Closed-form bounds for a C₁₁H₁₁ radical with one square in the Hubbard model

The molecule is C₁₁H₁₁, with the SMILES [CH2]C(=C)C1=C(C=C)C(C=C)=C1. Its 11 carbons, numbered in that order, have one π orbital each, and the 11 bonds are 1–2–3, 4–5–6–7, 8–9–10, 2–4, 4–11, 5–8 and 8–11. The Hamiltonian is H = −t Σ hᵢⱼ + U Σ nᵢ↑nᵢ↓, where hᵢⱼ = Σσ (c†ᵢσ cⱼσ + h.c.) hops along a bond. Here t = 1 and U = 2.4, so energies are in units of t.

We bracket E₀, the lowest energy of this finite lattice model with 11 π electrons, from the bond graph and its spectrum. Working figures are rounded, while bounds come from interval arithmetic.

Bounds are rounded outwards (lower ones down, upper ones up), and working figures to the nearest. Gaps and percentages come from the printed bounds, and a percentage after “at least” is rounded down.

The graph is bipartite, with the six atoms 1, 3, 4, 6, 8 and 10 on one sublattice and five on the other, so by Lieb's theorem the ground state has spin 1/2. Its adjacency matrix A has three zero eigenvalues, and the others are ±x, where y = x² solves y⁴ − 11y³ + 38y² − 50y + 21 = 0. So x = 2.425, 1.626, 1.290 and 0.901. Dropping the repulsion gives E₀ ≥ −2Σx ≥ −12.484.

At half filling the repulsion equals 1.2Σ(nᵢ − 1)². Give each atom all of its repulsion and half of each hop. Its d neighbours act as one orbital with hopping √d/2, so that star's lowest energy is 0.6 − √(0.36 + d). With four of degree 1, three of degree 2 and four of degree 3, E₀ ≥ −4×0.5662 − 3×0.9363 − 4×1.2331 = −10.0061.

Langer and Mattis's bound splits H − 6.6 by spin, into two copies of Tσ + 0.6Σsᵢ(nᵢσ − ½), where Tσ is one spin's hopping and sᵢ = 2nᵢ,−σ − 1 = ±1 is conserved. With s the diagonal matrix of those signs, each is at least −½tr√(A² + 0.36 − 0.6(As + sA)). Changing sign on one sublattice reverses only the last term, so by concavity it can be dropped:
E₀ ≥ 6.6 − tr√(A² + 0.36) ≈ 6.6 − 2(2.498 + 1.733 + 1.423 + 1.082) − 3×0.6 = −8.672, and the certified bound is E₀ ≥ −8.673.

For upper bounds, let the two spins fill the negative levels of −A with opposite staggered potentials ±Δ. At Δ = 0.7, with ω = √(x² + Δ²), each eigenvalue ±x contributes −x²/ω to the hopping energy and Δ/ω to the total staggered moment.

x | eigenvalues | ω | x²/ω | Δ/ω
2.425 | 2 | 2.524 | 2.330 | 0.277
1.626 | 2 | 1.770 | 1.494 | 0.395
1.290 | 2 | 1.468 | 1.134 | 0.477
0.901 | 2 | 1.141 | 0.711 | 0.613
0.000 | 3 | 0.700 | 0.000 | 1.000

The hopping energy is −11.338, and the moment per atom is m = 0.5931. Each atom's double occupancy is (1 − mᵢ²)/4, and uneven moments only lower the total, so this spin-density wave's repulsion is at most 6.6(1 − m²) ≈ 4.278, and E₀ ≤ −7.060. A self-consistent unrestricted determinant reaches −7.155, with |n↑ − n↓| = 0.77 (1, 3), 0.68 (7), 0.67 (10), 0.65 (11), 0.53 (5), 0.52 (4), 0.50 (8), 0.45 (6, 9) and 0.38 (2) on the atoms in brackets.

A product of singlets puts the two-electron ground state on 2–3, 4–11, 5–8, 6–7 and 9–10 (1.2 − √5.44 = −1.1324 each), and leaves one electron on atom 1. The other six bonds average to zero, so E₀ ≤ −5.661.

With the unrestricted determinant, −8.673 ≤ E₀ ≤ −7.155, a gap of 21% of that state's binding energy from separate atoms. A Lanczos vector over 213,444 determinants reaches −7.836, so at least 44% of that gap is on the upper side. Redoing the closed-form constructions at other U gives:

U | E₀ ≥ | ≤ spin-density wave | ≤ product of singlets | gap to the best of these
0.5 | −11.530 | −11.225 | −8.827 | 2.7%
1 | −10.664 | −10.010 | −7.807 | 6.5%
2 | −9.182 | −7.808 | −6.180 | 18%
4 | −7.021 | −4.915 | −4.142 | 43%
8 | −4.589 | −2.665 | −2.360 | 72%
16 | −2.598 | −1.363 | −1.231 | 91%